How low can the lattice energy of rigid-ion BaSrO₂ be, over all crystal structures?

Ions are modelled as classical hard spheres with central point charges: Ba²⁺ of radius 1.4 Å, Sr²⁺ of radius 1.2 Å and O²⁻ of radius 1.4 Å. Two ions that don't overlap have the energy Z_i Z_j/r, with r in Å, so the unit is e²/(4πε₀ Å), about 14.4 eV. The radii only define a model, which needn't reproduce a real compound. Bound E₀, the infimum of the Ewald energy per formula unit over all periodic arrangements with the composition BaSrO₂, at any density and with any cell.

Bounds are rounded outwards (lower ones down, upper ones up), and the separate crystals' energies up. Gaps come from the printed bounds, as does the final percentage saved, which is rounded up.

Onsager spreads each charge over its ion's surface. By Newton's theorem no pair energy changes, and the total with the self-energies Z²/(2R) is a nonnegative field energy. So E₀ ≥ −(4/1.4 + 4/1.2 + 8/1.4)/2 ≈ −(2.8571 + 3.3333 + 5.7143)/2 ≥ −5.953. Shells of like sign may overlap, since that only lowers their repulsion. So the cations' shells can grow by δ if the anions' shrink by δ. The best δ solves 4/(1.4 + δ)² + 4/(1.2 + δ)² = 8/(1.4 − δ)², and δ = 0.06 gives E₀ ≥ −(4/1.46 + 4/1.26 + 8/1.34)/2 ≈ −(2.7397 + 3.1746 + 5.9701)/2 ≥ −5.943.

The contact distances are Ba–Ba 2.8, Ba–Sr 2.6, Ba–O 2.8, Sr–Sr 2.4, Sr–O 2.6, O–O 2.8, and the radius ratios are 1.00 and 0.86. Each structure type (or its antitype) below has its free parameters tuned within a range and is shrunk until ions touch. Only the nearest shells are listed.
type | O around Ba | O around Sr | touching, to 0.5% | volume (Å³) | E, at most
α-NaFeO₂ (c/a = 4.95) | 6 at 2.80, 2 at 4.54 | 6 at 2.60, 6 at 4.61 | Ba–O, Sr–O | 78.6 | −5.1606
γ-LiFeO₂ (c/a = 1.93) | 6 at 2.80, 8 at 4.74 | 2 at 2.61, 4 at 2.80 | Ba–O, Sr–O | 84.8 | −5.0567
chalcopyrite (c/a = 1.92) | 4 at 2.80, 4 at 5.01 | 4 at 2.60, 4 at 5.12 | Ba–O, Sr–O | 121 | −4.8579
The first is R-3m (hexagonal axes) with a = 3.801 and c/a = 4.954, Ba at (0, 0, 0), Sr at (0, 0, 1/2), O at (0, 0, 0.241). Separate crystals, BaO (CsCl type, −2.5181) + SrO (CsCl type, −2.7118), give −5.2299, which is lower.
The α-NaFeO₂ type lies 0.7824 above the better smearing bound. No shells overlap in it, so all of that is field energy.

More generally, replace each pair energy by a smooth h_ij(r) that is no larger beyond contact. If the matrix of Fourier transforms ĥ_ij(k) is positive semidefinite, the sum of h over all pairs and self-pairs is a sum of squares over k, so E₀ ≥ −[h_BaBa(0) + h_SrSr(0) + 2h_OO(0)]/2. A semidefinite program takes h_ij as a Gaussian-smoothed pair energy plus a polynomial in r² times a Gaussian, and interval arithmetic verifies it. Its dual is the relaxed optimum, a set of neighbour shells (uncertified, and counted only above 0.02 neighbours) that no crystal need have. Gaps are relative to the best lattice energy found.
method | O touching Ba | O touching Sr | h_BaBa(0), h_SrSr(0), h_OO(0) | lower bound | gap | seconds (per Gaussian width)
ionic radii | – | – | 2.8571, 3.3333, 2.8571 | −5.953 | 14% | –
shifted radii | – | – | 2.740, 3.175, 2.985 | −5.943 | 14% | –
degree 3 | 7.48 | 8.86 | 2.544, 2.868, 2.712 | −5.418 | 3.6% | 0.5
degree 7 | 6.85 | 7.93 | 2.4541, 2.8509, 2.6612 | −5.3137 | 1.6% | 1.0
degree 15 | 6.83 | 7.84 | 2.4509, 2.8401, 2.6561 | −5.3016 | 1.4% | 2.3
degree 23 | 6.83 | 7.84 | 2.4507, 2.8400, 2.6559 | −5.3013 | 1.4% | 4.2
So −5.3013 ≤ E₀ ≤ −5.2299.

nearest shells | relaxed optimum | α-NaFeO₂ type
Ba around Ba | 1.72 at 3.79, 8.73 at 5.37 | 6 at 3.80, 6 at 6.58
Sr around Ba | 7.23 at 3.52, 4.49 at 5.14 | 6 at 3.83, 6 at 5.40
O around Ba | 6.83 at 2.80, 19.8 at 5.29 | 6 at 2.80, 2 at 4.54
Sr around Sr | 4.08 at 3.26, 10.1 at 4.91 | 6 at 3.80, 6 at 6.58
O around Sr | 7.84 at 2.60, 22.6 at 5.05 | 6 at 2.60, 6 at 4.61
O around O | 10.3 at 3.49, 13.3 at 5.12 | 3 at 3.56, 6 at 3.80
Without the hard cores between like charges, the gap grows by less than a hundredth of itself.

So forming BaSrO₂ from the separate crystals above can save at most 1.4% of their lattice energy.